Anticommuting sets for the XY model in a field on a triangle

Each site has a spin ½ with Pauli matrices X, Y, Z, and a string is a product of these. Enclose the lowest eigenvalue E₀ of
  (a) H = −X₁X₂ − 2X₁X₃ − X₂X₃ − 2Y₁Y₂ − 2Y₁Y₃ − 2Y₂Y₃ − 5Z₁ − Z₂ − 5Z₃
  (b) H = −3X₁X₂ − 3X₁X₃ − 3X₂X₃ + Y₁Y₂ + Y₁Y₃ + Y₂Y₃ − X₁ − X₂ − X₃
  (c) H = −4X₁X₂ − 4X₁X₃ − 4X₂X₃ − Y₁Y₂ − Y₁Y₃ − Y₂Y₃ − X₁ − X₂ − X₃

Bounds are rounded outwards (lower ones down, upper ones up). Percentages come from the rounded numbers as printed.

(a) Giving each term its own lowest eigenvalue, E₀ ≥ −21. These terms anticommute:
  X₁X₂ with Y₁Y₃, Y₂Y₃, Z₁, Z₂
  X₁X₃ with Y₁Y₂, Y₂Y₃, Z₁, Z₃
  X₂X₃ with Y₁Y₂, Y₁Y₃, Z₂, Z₃
  Y₁Y₂ with Z₁, Z₂
  Y₁Y₃ with Z₁, Z₃
  Y₂Y₃ with Z₂, Z₃
A sum Σ aP of mutually anticommuting strings squares to Σ a², so it is at least −√(Σ a²). Splitting the terms into such groups,
  −5Z₁ − X₁X₂ − 2Y₁Y₃ ≥ −√(25 + 1 + 4) = −√30
  −Z₂ − 2Y₁Y₂ − X₂X₃ ≥ −√(1 + 4 + 1) = −√6
  −2X₁X₃ − 5Z₃ − 2Y₂Y₃ ≥ −√(4 + 25 + 4) = −√33
and E₀ ≥ −√6 − √30 − √33 ≥ −13.6713.

Putting a = ⟨P⟩ gives Σ⟨P⟩² ≤ 1 on any such set. These inequalities can be added with weights, even where the sets overlap. The weighted sets
  3 × {X₁X₃, Y₁Y₂, Z₁}
  1 × {X₁X₂, Y₁Y₃, Z₁}
  2 × {X₂X₃, Y₁Y₃, Z₃}
  1 × {X₁X₂, Y₂Y₃, Z₂}
  2 × {X₁X₃, Y₂Y₃, Z₃}
add up to 2⟨X₁X₂⟩² + 5⟨X₁X₃⟩² + 2⟨X₂X₃⟩² + 3⟨Y₁Y₂⟩² + 3⟨Y₁Y₃⟩² + 3⟨Y₂Y₃⟩² + 4⟨Z₁⟩² + ⟨Z₂⟩² + 4⟨Z₃⟩² ≤ 9. By Cauchy–Schwarz, with each squared coupling divided by its coefficient in that sum,
  ⟨H⟩² ≤ 9·(1/2 + 4/5 + 1/2 + 4/3 + 4/3 + 4/3 + 25/4 + 1 + 25/4) = 1737/10,
so E₀ ≥ −13.1796.

For an upper bound, take the state (unnormalized, with Z = 1 on ↑):
  |↑↑↓⟩ + 2|↑↓↑⟩ + |↓↑↑⟩ on sites 1, 2 and 3, with ⟨Z₁⟩ = ⟨Z₃⟩ = ⟨X₁X₂⟩ = ⟨Y₁Y₂⟩ = ⟨X₂X₃⟩ = ⟨Y₂Y₃⟩ = 2/3, ⟨Z₂⟩ = −1/3, ⟨X₁X₃⟩ = ⟨Y₁Y₃⟩ = 1/3
This gives ⟨H⟩ = −2/3 − 2·(1/3) − 2/3 − 2·(2/3) − 2·(1/3) − 2·(2/3) − 5·(2/3) + 1/3 − 5·(2/3) = −35/3 ≤ −11.6666.

Hence −13.1796 ≤ E₀ ≤ −11.6666, a gap of 13% of the trial energy's depth below the spectrum's mean (at 0). Numerically (uncertified) E₀ ≈ −11.7158, so the lower bound has 97% of the slack. In the numerical ground state the sets have Σ⟨P⟩² ≈ 1.00, 1.00, 1.00, 1.00, 1.00. Equality in the bound would need, among other things, ⟨Z₂⟩ ≈ 0.68, ⟨Z₁⟩ ≈ 0.85 and ⟨Z₃⟩ ≈ 0.85, where that state has −0.42, 0.71 and 0.71.

(b) Term by term, E₀ ≥ −15. These terms anticommute:
  X₁X₂ with Y₁Y₃, Y₂Y₃
  X₁X₃ with Y₁Y₂, Y₂Y₃
  X₂X₃ with Y₁Y₂, Y₁Y₃
  Y₁Y₂ with X₁, X₂
  Y₁Y₃ with X₁, X₃
  Y₂Y₃ with X₂, X₃
Grouping the terms,
  −3X₁X₂ + Y₁Y₃ ≥ −√(9 + 1) = −√10
  Y₁Y₂ − 3X₂X₃ ≥ −√(1 + 9) = −√10
  −3X₁X₃ + Y₂Y₃ ≥ −√(9 + 1) = −√10
  −X₁ − X₂ − X₃ ≥ −3 (term by term)
and E₀ ≥ −3 − 3√10 ≥ −12.4869.

The weighted sets
  1 × {Y₁Y₂, X₁}
  1 × {Y₁Y₂, X₂}
  2 × {X₁X₃, Y₁Y₂}
  1 × {X₁X₂, Y₁Y₃}
  3 × {X₂X₃, Y₁Y₃}
  2 × {X₁X₂, Y₂Y₃}
  1 × {X₁X₃, Y₂Y₃}
  1 × {Y₂Y₃, X₃}
add up to 3⟨X₁X₂⟩² + 3⟨X₁X₃⟩² + 3⟨X₂X₃⟩² + 4⟨Y₁Y₂⟩² + 4⟨Y₁Y₃⟩² + 4⟨Y₂Y₃⟩² + ⟨X₁⟩² + ⟨X₂⟩² + ⟨X₃⟩² ≤ 12. By Cauchy–Schwarz,
  ⟨H⟩² ≤ 12·(9/3 + 9/3 + 9/3 + 1/4 + 1/4 + 1/4 + 1 + 1 + 1) = 153,
so E₀ ≥ −3√17 ≥ −12.3694.

For an upper bound, take the state:
  5|↑↑↑⟩ + 4|↑↑↓⟩ + 4|↑↓↑⟩ + 4|↑↓↓⟩ + 4|↓↑↑⟩ + 4|↓↑↓⟩ + 4|↓↓↑⟩ + 5|↓↓↓⟩ on sites 1, 2 and 3, with ⟨X₁⟩ = ⟨X₂⟩ = ⟨X₃⟩ = ⟨X₁X₂⟩ = ⟨X₁X₃⟩ = ⟨X₂X₃⟩ = 72/73, ⟨Y₁Y₂⟩ = ⟨Y₁Y₃⟩ = ⟨Y₂Y₃⟩ = −8/73
This gives ⟨H⟩ = −3·(72/73) − 3·(72/73) − 3·(72/73) − 8/73 − 8/73 − 8/73 − 72/73 − 72/73 − 72/73 = −888/73 ≤ −12.1643.

Hence −12.3694 ≤ E₀ ≤ −12.1643, a gap of 1.7% of the trial energy's depth below the spectrum's mean (at 0). Numerically E₀ ≈ −12.1652, so the lower bound has over 99% of the slack. In the ground state the sets have Σ⟨P⟩² ≈ 0.99, 0.99, 0.99, 0.99, 0.99, 0.99, 0.99, 0.99. Equality in the bound would need, among other things, ⟨Y₁Y₂⟩ ≈ −0.24, ⟨Y₁Y₃⟩ ≈ −0.24 and ⟨Y₂Y₃⟩ ≈ −0.24, where that state has −0.10, −0.10 and −0.10.

(c) Term by term, E₀ ≥ −18. Grouping the terms,
  −4X₁X₂ − Y₁Y₃ ≥ −√(16 + 1) = −√17
  −Y₁Y₂ − 4X₂X₃ ≥ −√(1 + 16) = −√17
  −4X₁X₃ − Y₂Y₃ ≥ −√(16 + 1) = −√17
  −X₁ − X₂ − X₃ ≥ −3 (term by term)
and E₀ ≥ −3 − 3√17 ≥ −15.3694.

The weighted sets
  1 × {Y₁Y₂, X₁}
  1 × {Y₁Y₂, X₂}
  3 × {X₁X₃, Y₁Y₂}
  1 × {X₁X₂, Y₁Y₃}
  4 × {X₂X₃, Y₁Y₃}
  3 × {X₁X₂, Y₂Y₃}
  1 × {X₁X₃, Y₂Y₃}
  1 × {Y₂Y₃, X₃}
add up to 4⟨X₁X₂⟩² + 4⟨X₁X₃⟩² + 4⟨X₂X₃⟩² + 5⟨Y₁Y₂⟩² + 5⟨Y₁Y₃⟩² + 5⟨Y₂Y₃⟩² + ⟨X₁⟩² + ⟨X₂⟩² + ⟨X₃⟩² ≤ 15. By Cauchy–Schwarz,
  ⟨H⟩² ≤ 15·(16/4 + 16/4 + 16/4 + 1/5 + 1/5 + 1/5 + 1 + 1 + 1) = 234,
so E₀ ≥ −3√26 ≥ −15.2971.

For an upper bound, take the state:
  3|↑↑↑⟩ + 4|↑↑↓⟩ + 4|↑↓↑⟩ + 4|↑↓↓⟩ + 4|↓↑↑⟩ + 4|↓↑↓⟩ + 4|↓↓↑⟩ + 3|↓↓↓⟩ on sites 1, 2 and 3, with ⟨X₁⟩ = ⟨X₂⟩ = ⟨X₃⟩ = ⟨X₁X₂⟩ = ⟨X₁X₃⟩ = ⟨X₂X₃⟩ = 56/57, ⟨Y₁Y₂⟩ = ⟨Y₁Y₃⟩ = ⟨Y₂Y₃⟩ = 8/57
This gives ⟨H⟩ = −4·(56/57) − 4·(56/57) − 4·(56/57) − 8/57 − 8/57 − 8/57 − 56/57 − 56/57 − 56/57 = −288/19 ≤ −15.1578.

Hence −15.2971 ≤ E₀ ≤ −15.1578, a gap of 0.92% of the trial energy's depth below the spectrum's mean (at 0). Numerically E₀ ≈ −15.1652, so the lower bound has 95% of the slack. In the ground state the sets have Σ⟨P⟩² ≈ 0.99, 0.99, 0.99, 0.99, 0.99, 0.99, 0.99, 0.99. Equality in the bound would need, among other things, ⟨Y₁Y₂⟩ ≈ 0.20, ⟨Y₁Y₃⟩ ≈ 0.20 and ⟨Y₂Y₃⟩ ≈ 0.20, where that state has 0.12, 0.12 and 0.12.